# A lower bound on the energy of every unrestricted Hartree–Fock determinant with a given spin projection: two C–H σ bonds of trimethylborane

Trimethylborane (C₃H₉B, SMILES CB(C)C, with its heavy atoms numbered from the left). Bond lengths in Å: C1–H5, C1–H6 1.09. We keep 4 electrons in 4 localized RHF/6-31G* orbitals, and freeze the other 28. Filled in the mean field: 1 = σ(C1–H5), 2 = σ(C1–H6). Empty: 3 = σ*(C1–H5), 4 = σ*(C1–H6).

H = Σ h_pq E_pq + ½ Σ (pq|rs) (E_pq E_rs − δ_qr E_ps), where E_pq = a†_p↑ a_q↑ + a†_p↓ a_q↓. It is defined by these rounded integrals, in millihartree, with h_pq = h_qp and (pq|rs) = (qp|rs) = (rs|pq). Any others are zero.
h11 = −2103, h22 = −2103, h33 = −1255, h44 = −1255, h12 = −146, h13 = −159, h14 = −61, h23 = −61, h24 = −159, h34 = −29
(11|11) = 674, (11|22) = 404, (11|33) = 628, (11|44) = 416, (22|22) = 674, (22|33) = 416, (22|44) = 628, (33|33) = 635, (33|44) = 430, (44|44) = 635
(12|12) = 18, (13|13) = 154, (14|14) = 20, (23|23) = 20, (24|24) = 154, (34|34) = 21
(11|12) = 23, (11|13) = −7, (11|14) = 14, (11|23) = 26, (11|24) = 92, (11|34) = 9, (22|12) = 23, (22|13) = 92, (22|14) = 26, (22|23) = 14, (22|24) = −7, (22|34) = 9, (33|12) = 17, (33|13) = −11, (33|14) = 10, (33|23) = 19, (33|24) = 100, (33|34) = 3, (44|12) = 17, (44|13) = 100, (44|14) = 19, (44|23) = 10, (44|24) = −11, (44|34) = 3
(12|13) = 5, (12|14) = 16, (12|23) = 16, (12|24) = 5, (12|34) = 15, (13|14) = 3, (13|23) = −2, (13|24) = 40, (13|34) = −2, (14|23) = 15, (14|24) = −2, (14|34) = 18, (23|24) = 3, (23|34) = 18, (24|34) = −2

Proved bounds are rounded outwards, and the gaps between them come from the printed numbers. Means, estimates and other approximate numbers below are rounded one at a time, so a list of them can miss its exact total in the last digit, and one that shows as zero may just be small.

Let E be the lowest energy of any single determinant with two up and two down electrons, whose orbitals are real combinations of these and may differ between the spins. A self-consistent field calculation finds only a stationary point. The aim is to prove how far below it the global minimum can be.

## The energy as a quadratic polynomial

A determinant is described by a density matrix γ for each spin, which is symmetric, has γ² = γ, and has the number of electrons as its trace. The mean-field determinant |2200⟩ has the energy −5484. If δ↑ and δ↓ are the changes in γ from it, and δ is their sum, the energy changes by exactly
Σ_σ tr F_σ δ_σ + ½ Σ (pq|rs) δ_pq δ_rs − ½ Σ_σ Σ (pr|qs) δ_σpq δ_σrs.
Its Fock matrix F_σpq = h_pq + Σ (pq|rs)(γ↑ + γ↓)_rs − Σ (pr|qs) γ_σrs is
for both spins: F11 = −639, F22 = −639, F33 = 659, F44 = 659, F12 = −100, F13 = 2, F24 = 2, F34 = 1
The exchange term makes this polynomial non-convex. But we may add Σ_σ tr Λ_σ (γ_σ² − γ_σ) for any symmetric matrices Λ, as that is zero for every determinant. It adds tr Λ δ² to the quadratic part. If that makes it positive definite, completing the square gives a lower bound. We settle for the first such bound that comes within 2 millihartree of our upper bound, if one does.

## The natural multipliers

To cancel the linear terms among the filled orbitals and among the empty ones, take Λ = γ (μ − F) γ + (1 − γ)(F − μ)(1 − γ), where μ is free because the trace of δ_σ is zero. That leaves only the elements of F between filled and empty orbitals, which vanish at a stationary point. Choose μ to make the quadratic part as positive as possible:
for both spins, μ = −13: Λ11 = 626, Λ22 = 626, Λ33 = 672, Λ44 = 672, Λ12 = 100, Λ34 = 1

Two kinds of change are most likely to make the quadratic part negative, because they move the two spins oppositely and so cost no Coulomb energy. Let Δ = F_aa − F_ii, averaged over the spins that move. Rotating a filled orbital i towards an empty one a, with δ↑_ia = −δ↓_ia = x, gives 2x² (Δ − (ii|aa) − (ia|ia)). Moving occupation, with δ↑_aa = −δ↑_ii = −δ↓_aa = δ↓_ii = x, gives 2x² (Δ − ½ (ii|ii) − ½ (aa|aa) + (ia|ia)).

| i → a | Δ | bracket for rotating | bracket for moving occupation |
| --- | --- | --- | --- |
| 1 → 3 | 1298 | 516 | 797.5 |
| 1 → 4 | 1298 | 862 | 663.5 |
| 2 → 3 | 1298 | 862 | 663.5 |
| 2 → 4 | 1298 | 516 | 797.5 |

An exact Cholesky factorization shows that the quadratic part is positive definite on traceless δ↑ and δ↓. Its lowest eigenvalue, for tr δ↑² + tr δ↓² = 1, is about 234. Completing the square on the linear terms that remain puts the polynomial's minimum at most 0.1 below −5484, so E ≥ −5484.1.

Going downhill numerically from 40 random starts gets only about 0.013 below the mean field, so we keep the mean-field determinant.

## What correlation adds

Let E′ be the lowest energy of any state of 4 electrons.

H is small enough to diagonalize numerically, so we use the ground state and its energy to choose a short trial state, allowing up to six configurations and 20 determinants in all. For an upper bound, mix these configurations, where |2200⟩ means a†_1↑ a†_1↓ a†_2↑ a†_2↓ acting on the vacuum, and so on:
φ1 = |2200⟩
φ2 = |2002⟩ + |0220⟩
The determinant |2200⟩ has the energy −2·2103 − 2·2103 + 674 + 674 + 4·404 − 2·18 = −5484. By the Slater–Condon rules, the lower triangle of ⟨φi|H + 5484|φj⟩ is
φ1: 0
φ2: 308, 3402
Take ψ′ = 10 φ1 − φ2. Then ⟨ψ′|H + 5484|ψ′⟩ = −2758 and ⟨ψ′|ψ′⟩ = 102, so E′ ≤ −5484 − 2758/102 ≤ −5511.0.

So no such determinant comes within 26.9 of the true energy.

## Result

So −5484.1 ≤ E ≤ −5484.0 is proved for this Hamiltonian. No such determinant is more than 0.1 below the mean-field one.

# The same method for the π electrons of formaldonitrone with its C–N bond stretched to 2.35 Å

Formaldonitrone (CH₃NO, SMILES C=[NH+][O-]), with its C–N bond stretched from 1.29 to 2.35 Å. Bond lengths in Å: N–O 1.24. We keep 4 electrons in 3 localized RHF/cc-pVDZ orbitals, and freeze the other 20. Filled in the mean field: 1 = π(N–O), 2 = p(C). Empty: 3 = π*(N–O).

H = Σ h_pq E_pq + ½ Σ (pq|rs) (E_pq E_rs − δ_qr E_ps), where E_pq = a†_p↑ a_q↑ + a†_p↓ a_q↓. It is defined by these rounded integrals, in units of 10 millihartree, with h_pq = h_qp and (pq|rs) = (qp|rs) = (rs|pq). Any others are zero.
h11 = −154, h22 = −117, h33 = −124, h12 = −1, h23 = −2
(11|11) = 57, (11|22) = 18, (11|33) = 56, (22|22) = 51, (22|33) = 20, (33|33) = 59
(13|13) = 19, (23|23) = 1
(11|12) = −1, (11|13) = −5, (11|23) = 5, (22|13) = 3, (22|23) = −5, (33|13) = 1, (33|23) = 5
(12|13) = 2

Let E be the lowest energy of any single determinant with two up and two down electrons, whose orbitals are real combinations of these and may differ between the spins.

## The energy as a quadratic polynomial

The mean-field determinant |220⟩ has the energy −362.
Its Fock matrix F_σpq = h_pq + Σ (pq|rs)(γ↑ + γ↓)_rs − Σ (pr|qs) γ_σrs is
for both spins: F11 = −61, F22 = −30, F33 = 8, F12 = −2, F13 = 1, F23 = 1

## The natural multipliers

Choose μ to make the quadratic part as positive as possible:
for both spins, μ = −3: Λ11 = 58, Λ22 = 27, Λ33 = 11, Λ12 = 2

| i → a | Δ | bracket for rotating | bracket for moving occupation |
| --- | --- | --- | --- |
| 1 → 3 | 69 | −6 | 30 |
| 2 → 3 | 38 | 17 | −16 |

Here the quadratic part isn't positive. Its lowest eigenvalue, for tr δ↑² + tr δ↓² = 1, is about −9.5. For example, with the nonzero elements
δ↑22 = 1, δ↑33 = −1, δ↓22 = −1, δ↓33 = 1
it is −32. Either there is a lower determinant, or these multipliers are too weak to show that there isn't.

## A lower determinant

Going downhill numerically from 40 random starts, and keeping the lowest result, leads to these orbitals, as unnormalized combinations of orbitals 1 to 3:
for spin up: (1, 0, −0.3) and (0, 1, −0.03)
for spin down: (1, 0, 0.29) and (0, 1, −0.08)
Its occupations are about (1.84, 1.99, 0.17), and its mean of S² is about 0.30. Evaluating its energy exactly gives E ≤ −362.61, which is about 0.61 below the mean field.

Its Fock matrix, which the working uses unrounded, has these elements, apart from any that round to zero:
for spin up: F11 = −61.4, F22 = −29.3, F33 = 5.2, F12 = 0.2, F13 = 21.8, F23 = 1.2
for spin down: F11 = −56, F22 = −29.5, F33 = 4.5, F12 = −4, F13 = −18.9, F23 = 2.1

With the same rule for Λ about this determinant, the best choice is μ = 1 for spin up and μ = 1 for spin down.

The quadratic part's lowest eigenvalue is then about −7.4, which isn't enough.

## Using the limits on the occupations

So far nothing says directly that each occupation lies between 0 and 1. The term (pp|pp) δ↑_pp δ↓_pp can then be negative even for a filled or an empty orbital, by taking one spin's occupation outside that range. But γ↑_pp γ↓_pp and (1 − γ↑_pp)(1 − γ↓_pp) are nonnegative, so we may subtract multiples of them, which cancels part of that term. Tuning for the most positive quadratic part, with a penalty on large multiples, and then rounding, subtract
43(1 − γ↑22)(1 − γ↓22) + γ↑33 γ↓33

With the same rule for Λ about this determinant, the best choice is μ = −20 for spin up and μ = −24 for spin down.

The quadratic part's lowest eigenvalue is then about −0.89, which isn't enough.

## Tuning all the multipliers

Large enough multipliers always make the quadratic part positive, but they leave a linear term, and completing the square then costs something. Tuning all the multipliers numerically for the best bound, with a safety margin so that the quadratic part stays positive when they are rounded, gives
for spin up: Λ11 = 45.3, Λ22 = 9.1, Λ33 = 30.4, Λ12 = 1.7, Λ13 = −1.8, Λ23 = 4.1
for spin down: Λ11 = 42.1, Λ22 = 5.6, Λ33 = 35.5, Λ12 = 1.7, Λ13 = −2.2, Λ23 = 4.8
and, in place of any earlier ones, the nonnegative products to subtract are 50.7(1 − γ↑22)(1 − γ↓22).

An exact Cholesky factorization shows that the quadratic part is positive definite on traceless δ↑ and δ↓. Its lowest eigenvalue, for tr δ↑² + tr δ↓² = 1, is about 0.13. Completing the square on the linear terms that remain puts the polynomial's minimum at most 0.33 below −362.61, so E ≥ −362.94.

## What correlation adds

Let E′ be the lowest energy of any state of 4 electrons.

H is small enough to diagonalize numerically, so we use the ground state and its energy to choose a short trial state, allowing up to six configurations and 20 determinants in all. For an upper bound, mix these configurations, where |220⟩ means a†_1↑ a†_1↓ a†_2↑ a†_2↓ acting on the vacuum, and so on:
φ1 = |220⟩
φ2 = |022⟩
The determinant |220⟩ has the energy −2·154 − 2·117 + 57 + 51 + 4·18 = −362. By the Slater–Condon rules, the lower triangle of ⟨φi|H + 362|φj⟩ is
φ1: 0
φ2: 19, 68
Take ψ′ = 10 φ1 − 3 φ2. Then ⟨ψ′|H + 362|ψ′⟩ = −528 and ⟨ψ′|ψ′⟩ = 109, so E′ ≤ −362 − 528/109 ≤ −366.84.

So no such determinant comes within 3.9 of the true energy.

## Result

So −362.94 ≤ E ≤ −362.61 is proved for this Hamiltonian. No such determinant is more than 0.33 below the one that was found.

# The same method for 6 electrons in 5 orbitals of thiozone with its S1–S2–S3 angle at 80°

Thiozone (S₃, SMILES S=S=S, with its heavy atoms numbered from the left), with its S1–S2–S3 angle set to 80°. Bond lengths in Å: S1–S2, S2–S3 1.93. We keep 6 electrons in 5 delocalized RHF/6-31G* orbitals, named by their main parts, and freeze the other 42. Filled in the mean field: 1 = σ(S1–S2), 2 = π(S1–S2) + π(S2–S3), 3 = π(S1–S2) − π(S2–S3). Empty: 4 = π*(S1–S2–S3), 5 = σ*(S1–S2).

H = Σ h_pq E_pq + ½ Σ (pq|rs) (E_pq E_rs − δ_qr E_ps), where E_pq = a†_p↑ a_q↑ + a†_p↓ a_q↓. It is defined by these rounded integrals, in millihartree, with h_pq = h_qp and (pq|rs) = (qp|rs) = (rs|pq). Any others are zero.
h11 = −2767, h22 = −2147, h33 = −1764, h44 = −1817, h55 = −1840, h15 = 32, h23 = −93, h24 = 117, h34 = −90
(11|11) = 603, (11|22) = 382, (11|33) = 303, (11|44) = 337, (11|55) = 456, (22|22) = 361, (22|33) = 284, (22|44) = 327, (22|55) = 328, (33|33) = 328, (33|44) = 296, (33|55) = 290, (44|44) = 319, (44|55) = 312, (55|55) = 413
(12|12) = 31, (13|13) = 11, (14|14) = 9, (15|15) = 97, (23|23) = 58, (24|24) = 81, (25|25) = 14, (34|34) = 84, (35|35) = 10, (45|45) = 14
(11|15) = −18, (11|23) = 54, (11|24) = −47, (11|34) = 46, (22|15) = −37, (22|24) = −52, (33|15) = 30, (33|24) = 43, (44|15) = −15, (44|24) = −21, (55|15) = 15, (55|23) = 51, (55|24) = −23, (55|34) = 58
(12|13) = 14, (12|14) = −8, (12|25) = −7, (12|35) = 7, (12|45) = 18, (13|14) = 1, (13|25) = 3, (13|35) = 8, (13|45) = 9, (14|25) = 11, (14|35) = 5, (14|45) = −3, (15|23) = 29, (15|24) = 58, (15|34) = 37, (23|34) = 65, (25|35) = 7, (25|45) = −3, (35|45) = 7

Let E be the lowest energy of any single determinant with three up and three down electrons, whose orbitals are real combinations of these and may differ between the spins.

## The energy as a quadratic polynomial

The mean-field determinant |22200⟩ has the energy −8388.
Its Fock matrix F_σpq = h_pq + Σ (pq|rs)(γ↑ + γ↓)_rs − Σ (pr|qs) γ_σrs is
for both spins: F11 = −836, F22 = −543, F33 = −331, F44 = −71, F55 = 187, F15 = −1, F23 = 1, F34 = 1

## The natural multipliers

Choose μ to make the quadratic part as positive as possible:
for both spins, μ = −94: Λ11 = 742, Λ22 = 449, Λ33 = 237, Λ44 = 23, Λ55 = 281, Λ23 = −1

| i → a | Δ | bracket for rotating | bracket for moving occupation |
| --- | --- | --- | --- |
| 1 → 4 | 765 | 419 | 313 |
| 1 → 5 | 1023 | 470 | 612 |
| 2 → 4 | 472 | 64 | 213 |
| 2 → 5 | 730 | 388 | 357 |
| 3 → 4 | 260 | −120 | 20.5 |
| 3 → 5 | 518 | 218 | 157.5 |

Here the quadratic part isn't positive. Its lowest eigenvalue, for tr δ↑² + tr δ↓² = 1, is about −73. For example, with the nonzero elements
δ↑34 = 1, δ↓34 = −1
it is −240. Either there is a lower determinant, or these multipliers are too weak to show that there isn't.

## A lower determinant

Going downhill numerically from 40 random starts, and keeping the lowest result, leads to these orbitals, as unnormalized combinations of orbitals 1 to 5:
for spin up: (1, 0, 0, 0, 0.07), (0, 1, 0, −0.06, 0) and (0, 0, 1, 0.68, 0)
for spin down: (1, 0, 0, 0, 0.03), (0, 1, 0, −0.13, 0) and (0, 0, 1, −0.77, 0)
Its occupations are about (1.99, 1.99, 1.32, 0.70, 0.01), and its mean of S² is about 0.90. Evaluating its energy exactly gives E ≤ −8430.3, which is about 42.3 below the mean field.

Its Fock matrix, which the working uses unrounded, has these elements, apart from any that round to zero:
for spin up: F11 = −808, F22 = −519, F33 = −276, F44 = −129, F55 = 193, F15 = −70, F23 = −59, F24 = −10, F34 = −179
for spin down: F11 = −807, F22 = −523, F33 = −258, F44 = −146, F55 = 209, F15 = −32, F23 = 74, F24 = 12, F34 = 190

With the same rule for Λ about this determinant, the best choice is μ = −192 for spin up and μ = −186 for spin down.

The quadratic part's lowest eigenvalue is then about −14, which isn't enough.

## Using the limits on the occupations

Tuning for the most positive quadratic part, with a penalty on large multiples, finds no product of occupations worth subtracting here.

## Tuning all the multipliers

Tuning all the multipliers numerically for the best bound, with a safety margin so that the quadratic part stays positive when they are rounded, gives
for spin up: Λ11 = 626, Λ22 = 362, Λ33 = 224, Λ44 = 182, Λ55 = 391, Λ15 = 16, Λ23 = −4, Λ24 = 39, Λ34 = −6
for spin down: Λ11 = 626, Λ22 = 355, Λ33 = 218, Λ44 = 185, Λ55 = 390, Λ15 = 7, Λ23 = 10, Λ24 = 40, Λ34 = 1
and, in place of any earlier ones, the nonnegative products to subtract are 119(1 − γ↑22)(1 − γ↓22) + 277 γ↑55 γ↓55.

An exact Cholesky factorization shows that the quadratic part is positive definite on traceless δ↑ and δ↓. Its lowest eigenvalue, for tr δ↑² + tr δ↓² = 1, is about 1.7. Completing the square on the linear terms that remain puts the polynomial's minimum at most 10.4 below −8430.3, so E ≥ −8440.7.

That leaves room for a lower determinant, so we try 260 more random starts, but they do no better than the first 40.

## What correlation adds

Let E′ be the lowest energy of any state of 6 electrons.

H is small enough to diagonalize numerically, so we use the ground state and its energy to choose a short trial state, allowing up to six configurations and 20 determinants in all. For an upper bound, mix these configurations, where |↑202↓⟩ means a†_1↑ a†_2↑ a†_2↓ a†_4↑ a†_4↓ a†_5↓ acting on the vacuum, and so on:
φ1 = |22200⟩
φ2 = |22020⟩
φ3 = |↑↑2↓↓⟩ − 2|↑↓2↑↓⟩ + |↑↓2↓↑⟩ + |↓↑2↑↓⟩ − 2|↓↑2↓↑⟩ + |↓↓2↑↑⟩
φ4 = |02202⟩
φ5 = |20220⟩
φ6 = |↑202↓⟩ − |↓202↑⟩
The determinant |22200⟩ has the energy −2·2767 − 2·2147 − 2·1764 + 603 + 361 + 328 + 4·382 + 4·303 + 4·284 − 2·31 − 2·11 − 2·58 = −8388. By the Slater–Condon rules, the lower triangle of ⟨φi|H + 8388|φj⟩ is
φ1: 0
φ2: 84, 151
φ3: 348, 0, 12366
φ4: 97, 0, 240, 1432
φ5: 81, 58, 240, 0, 478
φ6: 0, −160, −390, 0, 0, 1764
Take ψ′ = 50 φ1 − 20 φ2 − φ3 − 3 φ4 − 5 φ5 − 2 φ6. Then ⟨ψ′|H + 8388|ψ′⟩ = −166660 and ⟨ψ′|ψ′⟩ = 2954, so E′ ≤ −8388 − 166660/2954 ≤ −8444.4.

So no such determinant comes within 3.7 of the true energy.

## Result

So −8440.7 ≤ E ≤ −8430.3 is proved for this Hamiltonian. No such determinant is more than 10.4 below the one that was found.

# The same method for 6 electrons in 5 orbitals of thiozone with its S1–S2–S3 angle at 100°

Thiozone (S₃, SMILES S=S=S, with its heavy atoms numbered from the left), with its S1–S2–S3 angle set to 100°. Bond lengths in Å: S1–S2, S2–S3 1.93. We keep 6 electrons in 5 delocalized RHF/6-31G* orbitals, named by their main parts, and freeze the other 42. Filled in the mean field: 1 = σ(S1–S2), 2 = π(S1–S2) + π(S2–S3), 3 = π(S1–S2) − π(S2–S3). Empty: 4 = π*(S1–S2–S3), 5 = σ*(S1–S2).

H = Σ h_pq E_pq + ½ Σ (pq|rs) (E_pq E_rs − δ_qr E_ps), where E_pq = a†_p↑ a_q↑ + a†_p↓ a_q↓. It is defined by these rounded integrals, in millihartree, with h_pq = h_qp and (pq|rs) = (qp|rs) = (rs|pq). Any others are zero.
h11 = −2778, h22 = −2111, h33 = −1746, h44 = −1776, h55 = −1825, h15 = 53, h23 = −108, h24 = 150, h34 = −105
(11|11) = 613, (11|22) = 378, (11|33) = 300, (11|44) = 333, (11|55) = 461, (22|22) = 357, (22|33) = 278, (22|44) = 322, (22|55) = 327, (33|33) = 315, (33|44) = 292, (33|55) = 285, (44|44) = 315, (44|55) = 310, (55|55) = 411
(12|12) = 31, (13|13) = 12, (14|14) = 9, (15|15) = 97, (23|23) = 64, (24|24) = 78, (25|25) = 14, (34|34) = 91, (35|35) = 10, (45|45) = 15
(11|15) = −18, (11|23) = 62, (11|24) = −50, (11|34) = 53, (22|15) = −41, (22|24) = −57, (33|15) = 24, (33|24) = 36, (44|15) = −17, (44|24) = −23, (55|15) = 9, (55|23) = 53, (55|24) = −29, (55|34) = 60
(12|13) = 16, (12|14) = −8, (12|25) = −7, (12|35) = 7, (12|45) = 18, (13|14) = 1, (13|25) = 2, (13|35) = 8, (13|45) = 10, (14|25) = 11, (14|35) = 5, (14|45) = −3, (15|23) = 31, (15|24) = 55, (15|34) = 40, (23|34) = 72, (25|35) = 7, (25|45) = −4, (35|45) = 7

Let E be the lowest energy of any single determinant with three up and three down electrons, whose orbitals are real combinations of these and may differ between the spins.

## The energy as a quadratic polynomial

The mean-field determinant |22200⟩ has the energy −8375.
Its Fock matrix F_σpq = h_pq + Σ (pq|rs)(γ↑ + γ↓)_rs − Σ (pr|qs) γ_σrs is
for both spins: F11 = −852, F22 = −537, F33 = −351, F44 = −60, F55 = 200, F24 = 1

## The natural multipliers

Choose μ to make the quadratic part as positive as possible:
for both spins, μ = −93: Λ11 = 759, Λ22 = 444, Λ33 = 258, Λ44 = 33, Λ55 = 293

| i → a | Δ | bracket for rotating | bracket for moving occupation |
| --- | --- | --- | --- |
| 1 → 4 | 792 | 450 | 337 |
| 1 → 5 | 1052 | 494 | 637 |
| 2 → 4 | 477 | 77 | 219 |
| 2 → 5 | 737 | 396 | 367 |
| 3 → 4 | 291 | −92 | 67 |
| 3 → 5 | 551 | 256 | 198 |

Here the quadratic part isn't positive. Its lowest eigenvalue, for tr δ↑² + tr δ↓² = 1, is about −59. For example, with the nonzero elements
δ↑34 = 1, δ↓34 = −1
it is −184. Either there is a lower determinant, or these multipliers are too weak to show that there isn't.

## A lower determinant

Going downhill numerically from 40 random starts, and keeping the lowest result, leads to these orbitals, as unnormalized combinations of orbitals 1 to 5:
for spin up: (1, 0, 0, 0, 0.05), (0, 1, 0, −0.06, 0) and (0, 0, 1, 0.57, 0)
for spin down: (1, 0, 0, 0, 0.02), (0, 1, 0, −0.11, 0) and (0, 0, 1, −0.62, 0)
Its occupations are about (2.00, 1.99, 1.48, 0.53, 0.00), and its mean of S² is about 0.77. Evaluating its energy exactly gives E ≤ −8399.5, which is about 24.5 below the mean field.

Its Fock matrix, which the working uses unrounded, has these elements, apart from any that round to zero:
for spin up: F11 = −829, F22 = −513, F33 = −308, F44 = −102, F55 = 207, F15 = −54, F23 = −56, F24 = −1, F34 = −168
for spin down: F11 = −827, F22 = −516, F33 = −296, F44 = −112, F55 = 221, F15 = −22, F23 = 64, F24 = 16, F34 = 175

With the same rule for Λ about this determinant, the best choice is μ = −187 for spin up and μ = −183 for spin down.

The quadratic part's lowest eigenvalue is then about −16, which isn't enough.

## Using the limits on the occupations

Tuning for the most positive quadratic part, with a penalty on large multiples, finds no product of occupations worth subtracting here.

## Tuning all the multipliers

Tuning all the multipliers numerically for the best bound, with a safety margin so that the quadratic part stays positive when they are rounded, gives
for spin up: Λ11 = 653, Λ22 = 365, Λ33 = 248, Λ44 = 160, Λ55 = 394, Λ15 = 12, Λ23 = −4, Λ24 = 35, Λ34 = −4
for spin down: Λ11 = 652, Λ22 = 358, Λ33 = 241, Λ44 = 166, Λ55 = 394, Λ15 = 5, Λ23 = 10, Λ24 = 35
and, in place of any earlier ones, the nonnegative products to subtract are 230(1 − γ↑11)(1 − γ↓11) + 61(1 − γ↑22)(1 − γ↓22) + 406 γ↑55 γ↓55.

An exact Cholesky factorization shows that the quadratic part is positive definite on traceless δ↑ and δ↓. Its lowest eigenvalue, for tr δ↑² + tr δ↓² = 1, is about 1.5. Completing the square on the linear terms that remain puts the polynomial's minimum at most 9 below −8399.5, so E ≥ −8408.5.

That leaves room for a lower determinant, so we try 260 more random starts, but they do no better than the first 40.

## What correlation adds

Let E′ be the lowest energy of any state of 6 electrons.

H is small enough to diagonalize numerically, so we use the ground state and its energy to choose a short trial state, allowing up to six configurations and 20 determinants in all. For an upper bound, mix these configurations, where |↑↓2↑↓⟩ means a†_1↑ a†_2↓ a†_3↑ a†_3↓ a†_4↑ a†_5↓ acting on the vacuum, and so on:
φ1 = |22200⟩
φ2 = |22020⟩
φ3 = |↑↑2↓↓⟩ − 2|↑↓2↑↓⟩ + |↑↓2↓↑⟩ + |↓↑2↑↓⟩ − 2|↓↑2↓↑⟩ + |↓↓2↑↑⟩
φ4 = |02202⟩
φ5 = |20220⟩
φ6 = |↑2↑↓↓⟩ − 2|↑2↓↑↓⟩ + |↑2↓↓↑⟩ + |↓2↑↑↓⟩ − 2|↓2↑↓↑⟩ + |↓2↓↑↑⟩
The determinant |22200⟩ has the energy −2·2778 − 2·2111 − 2·1746 + 613 + 357 + 315 + 4·378 + 4·300 + 4·278 − 2·31 − 2·12 − 2·64 = −8375. By the Slater–Condon rules, the lower triangle of ⟨φi|H + 8375|φj⟩ is
φ1: 0
φ2: 91, 226
φ3: 330, 0, 12714
φ4: 97, 0, 222, 1478
φ5: 78, 64, 222, 0, 494
φ6: 240, 180, 204, 180, 0, 10530
Take ψ′ = 50 φ1 − 15 φ2 − φ3 − 3 φ4 − 5 φ5 − φ6. Then ⟨ψ′|H + 8375|ψ′⟩ = −141814 and ⟨ψ′|ψ′⟩ = 2783, so E′ ≤ −8375 − 141814/2783 ≤ −8425.9.

So no such determinant comes within 17.4 of the true energy.

## Result

So −8408.5 ≤ E ≤ −8399.5 is proved for this Hamiltonian. No such determinant is more than 9.0 below the one that was found.

# The same method for 6 electrons in 5 orbitals of thiozone with its S1–S2–S3 angle at 140°

Thiozone (S₃, SMILES S=S=S, with its heavy atoms numbered from the left), with its S1–S2–S3 angle set to 140°. Bond lengths in Å: S1–S2, S2–S3 1.93. We keep 6 electrons in 5 delocalized RHF/6-31G* orbitals, named by their main parts, and freeze the other 42. Filled in the mean field: 1 = σ(S1–S2), 2 = π(S1–S2) + π(S2–S3), 3 = π(S1–S2) − π(S2–S3). Empty: 4 = π*(S1–S2–S3), 5 = σ*(S1–S2).

H = Σ h_pq E_pq + ½ Σ (pq|rs) (E_pq E_rs − δ_qr E_ps), where E_pq = a†_p↑ a_q↑ + a†_p↓ a_q↓. It is defined by these rounded integrals, in millihartree, with h_pq = h_qp and (pq|rs) = (qp|rs) = (rs|pq). Any others are zero.
h11 = −2734, h22 = −2047, h33 = −1713, h44 = −1749, h55 = −1797, h15 = 78, h23 = −123, h24 = 189, h34 = −109
(11|11) = 605, (11|22) = 366, (11|33) = 291, (11|44) = 333, (11|55) = 459, (22|22) = 343, (22|33) = 275, (22|44) = 320, (22|55) = 320, (33|33) = 300, (33|44) = 285, (33|55) = 282, (44|44) = 317, (44|55) = 310, (55|55) = 413
(12|12) = 30, (13|13) = 13, (14|14) = 11, (15|15) = 97, (23|23) = 77, (24|24) = 78, (25|25) = 13, (34|34) = 92, (35|35) = 11, (45|45) = 16
(11|15) = −29, (11|23) = 70, (11|24) = −59, (11|34) = 54, (22|15) = −41, (22|24) = −57, (33|15) = 17, (33|24) = 27, (44|15) = −23, (44|24) = −30, (55|15) = 8, (55|23) = 61, (55|24) = −30, (55|34) = 62
(12|13) = 16, (12|14) = −10, (12|25) = −6, (12|35) = 6, (12|45) = 19, (13|14) = −1, (13|25) = 3, (13|35) = 8, (13|45) = 11, (14|25) = 11, (14|35) = 6, (14|45) = −5, (15|23) = 34, (15|24) = 54, (15|34) = 41, (23|34) = 79, (25|35) = 7, (25|45) = −3, (35|45) = 7

Let E be the lowest energy of any single determinant with three up and three down electrons, whose orbitals are real combinations of these and may differ between the spins.

## The energy as a quadratic polynomial

The mean-field determinant |22200⟩ has the energy −8252.
Its Fock matrix F_σpq = h_pq + Σ (pq|rs)(γ↑ + γ↓)_rs − Σ (pr|qs) γ_σrs is
for both spins: F11 = −858, F22 = −529, F33 = −371, F44 = −54, F55 = 204, F15 = −1, F23 = 1, F24 = −1

## The natural multipliers

Choose μ to make the quadratic part as positive as possible:
for both spins, μ = −106: Λ11 = 752, Λ22 = 423, Λ33 = 265, Λ44 = 52, Λ55 = 310, Λ23 = −1

| i → a | Δ | bracket for rotating | bracket for moving occupation |
| --- | --- | --- | --- |
| 1 → 4 | 804 | 460 | 354 |
| 1 → 5 | 1062 | 506 | 650 |
| 2 → 4 | 475 | 77 | 223 |
| 2 → 5 | 733 | 400 | 368 |
| 3 → 4 | 317 | −60 | 100.5 |
| 3 → 5 | 575 | 282 | 229.5 |

Here the quadratic part isn't positive. Its lowest eigenvalue, for tr δ↑² + tr δ↓² = 1, is about −45. For example, with the nonzero elements
δ↑34 = 1, δ↓34 = −1
it is −120. Either there is a lower determinant, or these multipliers are too weak to show that there isn't.

## A lower determinant

Going downhill numerically from 40 random starts, and keeping the lowest result, leads to these orbitals, as unnormalized combinations of orbitals 1 to 5:
for spin up: (1, 0, 0, 0, 0.04), (0, 1, 0, −0.04, 0) and (0, 0, 1, 0.45, 0)
for spin down: (1, 0, 0, 0, 0.01), (0, 1, 0, −0.08, 0) and (0, 0, 1, −0.48, 0)
Its occupations are about (2.00, 1.99, 1.65, 0.36, 0.00), and its mean of S² is about 0.58. Evaluating its energy exactly gives E ≤ −8262.8, which is about 10.8 below the mean field.

Its Fock matrix, which the working uses unrounded, has these elements, apart from any that round to zero:
for spin up: F11 = −836, F22 = −509, F33 = −340, F44 = −79, F55 = 209, F15 = −44, F23 = −46, F24 = −1, F34 = −144
for spin down: F11 = −839, F22 = −512, F33 = −331, F44 = −86, F55 = 221, F15 = −12, F23 = 52, F24 = 15, F34 = 148

With the same rule for Λ about this determinant, the best choice is μ = −178 for spin up and μ = −178 for spin down.

The quadratic part's lowest eigenvalue is then about −20, which isn't enough.

## Using the limits on the occupations

Tuning for the most positive quadratic part, with a penalty on large multiples, finds no product of occupations worth subtracting here.

## Tuning all the multipliers

Tuning all the multipliers numerically for the best bound, with a safety margin so that the quadratic part stays positive when they are rounded, gives
for spin up: Λ11 = 670, Λ22 = 369, Λ33 = 263, Λ44 = 143, Λ55 = 386, Λ15 = 11, Λ23 = −3, Λ24 = 23, Λ34 = −1
for spin down: Λ11 = 668, Λ22 = 364, Λ33 = 258, Λ44 = 149, Λ55 = 387, Λ15 = 3, Λ23 = 8, Λ24 = 23, Λ34 = −1
and, in place of any earlier ones, the nonnegative products to subtract are 328(1 − γ↑11)(1 − γ↓11) + 469 γ↑55 γ↓55.

An exact Cholesky factorization shows that the quadratic part is positive definite on traceless δ↑ and δ↓. Its lowest eigenvalue, for tr δ↑² + tr δ↓² = 1, is about 1.1. Completing the square on the linear terms that remain puts the polynomial's minimum at most 9.3 below −8262.8, so E ≥ −8272.1.

That leaves room for a lower determinant, so we try 260 more random starts, but they do no better than the first 40.

## What correlation adds

Let E′ be the lowest energy of any state of 6 electrons.

H is small enough to diagonalize numerically, so we use the ground state and its energy to choose a short trial state, allowing up to six configurations and 20 determinants in all. For an upper bound, mix these configurations, where |↑↓2↑↓⟩ means a†_1↑ a†_2↓ a†_3↑ a†_3↓ a†_4↑ a†_5↓ acting on the vacuum, and so on:
φ1 = |22200⟩
φ2 = |22020⟩
φ3 = |↑↑2↓↓⟩ − 2|↑↓2↑↓⟩ + |↑↓2↓↑⟩ + |↓↑2↑↓⟩ − 2|↓↑2↓↑⟩ + |↓↓2↑↑⟩
φ4 = |02202⟩
φ5 = |20220⟩
φ6 = |↑2↑↓↓⟩ − 2|↑2↓↑↓⟩ + |↑2↓↓↑⟩ + |↓2↑↑↓⟩ − 2|↓2↑↓↑⟩ + |↓2↓↑↑⟩
The determinant |22200⟩ has the energy −2·2734 − 2·2047 − 2·1713 + 605 + 343 + 300 + 4·366 + 4·291 + 4·275 − 2·30 − 2·13 − 2·77 = −8252. By the Slater–Condon rules, the lower triangle of ⟨φi|H + 8252|φj⟩ is
φ1: 0
φ2: 92, 295
φ3: 324, 0, 12798
φ4: 97, 0, 210, 1500
φ5: 78, 77, 210, 0, 486
φ6: 246, 180, 192, 180, 0, 11028
Take ψ′ = 50 φ1 − 12 φ2 − φ3 − 3 φ4 − 5 φ5 − φ6. Then ⟨ψ′|H + 8252|ψ′⟩ = −125160 and ⟨ψ′|ψ′⟩ = 2702, so E′ ≤ −8252 − 125160/2702 ≤ −8298.3.

So no such determinant comes within 26.2 of the true energy.

## Result

So −8272.1 ≤ E ≤ −8262.8 is proved for this Hamiltonian. No such determinant is more than 9.3 below the one that was found.